Enclosing the natural occupation numbers of NiF

NiF has a bond of 1.76 Å, with z pointing from Ni to F. Ĥ is the Coulomb Hamiltonian of 5 electrons (32 more are frozen) in 11 orbitals: 4π³ 9σ² of Hartree–Fock (ROHF) in def2-TZVP, and the 8 virtual combinations with the largest summed exchange integrals with them. Its rounded integrals define a finite-basis problem, not the continuum one. Energies are in mEh, with totals counted from E(ROHF) = −1606.289 Eh. The spin-averaged Fock levels are 4π −436/−71, 9σ −411 (73% on Ni), 10σ 3227, 5π 3272/3504, 11σ 5930, 6π 6001/6075 and 2δ 6091/6092. Percentages are uncertified weights of orbitals on atoms and, below, of vectors in excitations i → a of the ROHF determinant (only the largest are listed).

ψ is the lowest of 1365 ²B₁ states (in C₂v), and n₁ ≥ … ≥ n₁₁ are the eigenvalues of its spin-summed one-electron density matrix. Given sharp floors L under its energy and β under the next level, bound them from the energies E and occupations of trial states φ: configuration interaction truncated by excitation rank. Bounds are rounded outwards. Widths are taken from the printed bounds; other table entries, intermediate steps and diagnostics use unrounded values.

As an exception, sums of occupations come from their rounded bounds. The margin (±) from Weyl's inequality is rounded up.

The second ²B₁ level (91% 9σ → 10σ), rounded down, is β = 2913. A verified Cholesky factorization of Ĥ − β plus a rank-one term proves that only ψ lies below it (this step needs the whole matrix, and is not timed below). A converged Temple bound gives L ≈ −41.998. By Eckart, the angle between φ and ψ has sin²θ ≤ (E − L)/(β − L). Half of any orbital's occupation is a probability, sin²α, and no measurement separates two states by more than their angle, so α moves by at most θ. By min–max this holds for each n_k.

CISD lies 0.20230 above L, so θ ≤ arcsin √(0.20230/2954.998) ≈ 0.008275. Its n₄ = 0.00337 has α = 0.0410, so ψ's lies between 2 sin²(0.0410 − θ) and 2 sin²(0.0410 + θ), in [0.0021, 0.0049]. Its n₂ = 1.99571 has α = 1.5245, so ψ's lies between 2 sin²(1.5245 − θ) and 2 sin²(1.5245 + θ), in [1.9940, 1.9972]. Weyl's inequality with the trace distance gives only n₄ = 0.0034 ± 0.0166, which does not even prove it positive. The last column divides by the uncertified true n₄ = 0.00343.
φ | dimension | ms to find φ | E − L | θ ≤ | true θ (uncertified) | n₂ of φ | of ψ | n₄ of φ | of ψ | width/n₄
ROHF | 1 | <0.1 | 42.0 | 0.120 | 0.072 | 2 | [1.971, 2] | 0 | [0, 0.029] | 8.5
CIS | 13 | 0.2 | 41.9 | 0.120 | 0.071 | 2.0000 | [1.969, 2] | 3×10⁻⁵ | [0, 0.031] | 9.0
CISD | 125 | 0.7 | 0.202 | 0.00828 | 0.0039 | 1.9957 | [1.9940, 1.9972] | 0.0034 | [0.0021, 0.0049] | 0.82
CISDT | 533 | 14 | 0.129 | 0.00661 | 0.0030 | 1.9957 | [1.9943, 1.9969] | 0.0034 | [0.0023, 0.0046] | 0.67
CISDTQ | 1113 | 140 | 0.000538 | 0.000427 | 0.00018 | 1.9956 | [1.99556, 1.99573] | 0.0034 | [0.00336, 0.00351] | 0.044

With CISDTQ's θ ≤ 0.000427:
occupation | φ's natural orbital | in φ | α | in ψ
n₁ | 100% 4π | 1.99620 | 1.52722 | [1.99612, 1.99628]
n₂ | 100% 9σ | 1.99564 | 1.52410 | [1.99556, 1.99573]
n₃ | 100% 4π | 0.99794 | 0.78437 | [0.9970, 0.9988]
n₄ | 100% 10σ | 0.00343 | 0.04143 | [0.00336, 0.00351]
n₅ | 100% 5π | 0.00299 | 0.03865 | [0.00292, 0.00306]
n₆ | 100% 5π | 0.00168 | 0.02897 | [0.001628, 0.001728]
n₇ | 73% 11σ | 0.00064 | 0.01789 | [0.000609, 0.000671]
n₈ | 100% 6π | 0.00063 | 0.01781 | [0.000604, 0.000666]
n₉ | 100% 6π | 0.00035 | 0.01332 | [0.000332, 0.000378]
n₁₀ | 100% 2δ | 0.00029 | 0.01203 | [0.000269, 0.000311]
n₁₁ | 73% 2δ | 0.00020 | 0.00997 | [0.000182, 0.000217]

The weak occupations, from n₄ on, add up to [0.00990, 0.01055], while 5 less the others gives [0.0091, 0.0114]. Between 0.02 and 1.98, a common rule for choosing active orbitals, lies n₃, and provably no others. Lowering L by 0.1 would widen n₄ to [0.0025, 0.0045], by 1 to [0.0010, 0.0072] and by 10 to [0, 0.020].

Varying Ni–F, with new orbitals, CISDTQ gives:
Ni–F | E − L | β − L | θ ≤ | n₂ of φ | of ψ | n₄ of φ | of ψ
1.50 Å | 0.000835 | 2591 | 0.000568 | 1.9944 (9σ) | [1.99428, 1.99453] | 0.0046 (10σ) | [0.00452, 0.00475]
1.76 Å | 0.000538 | 2955 | 0.000427 | 1.9956 (9σ) | [1.99556, 1.99573] | 0.0034 (10σ) | [0.00336, 0.00351]
1.90 Å | 0.000155 | 2784 | 0.000237 | 1.9971 (9σ) | [1.997049, 1.997122] | 0.0023 (10σ) | [0.002220, 0.002285]
2.10 Å | 6.29×10⁻⁵ | 2135 | 0.000172 | 1.9940 (4π) | [1.993952, 1.994028] | 0.0050 (5π) | [0.004918, 0.004988]

So n₄ is lower at 1.90 Å than at any other value shown.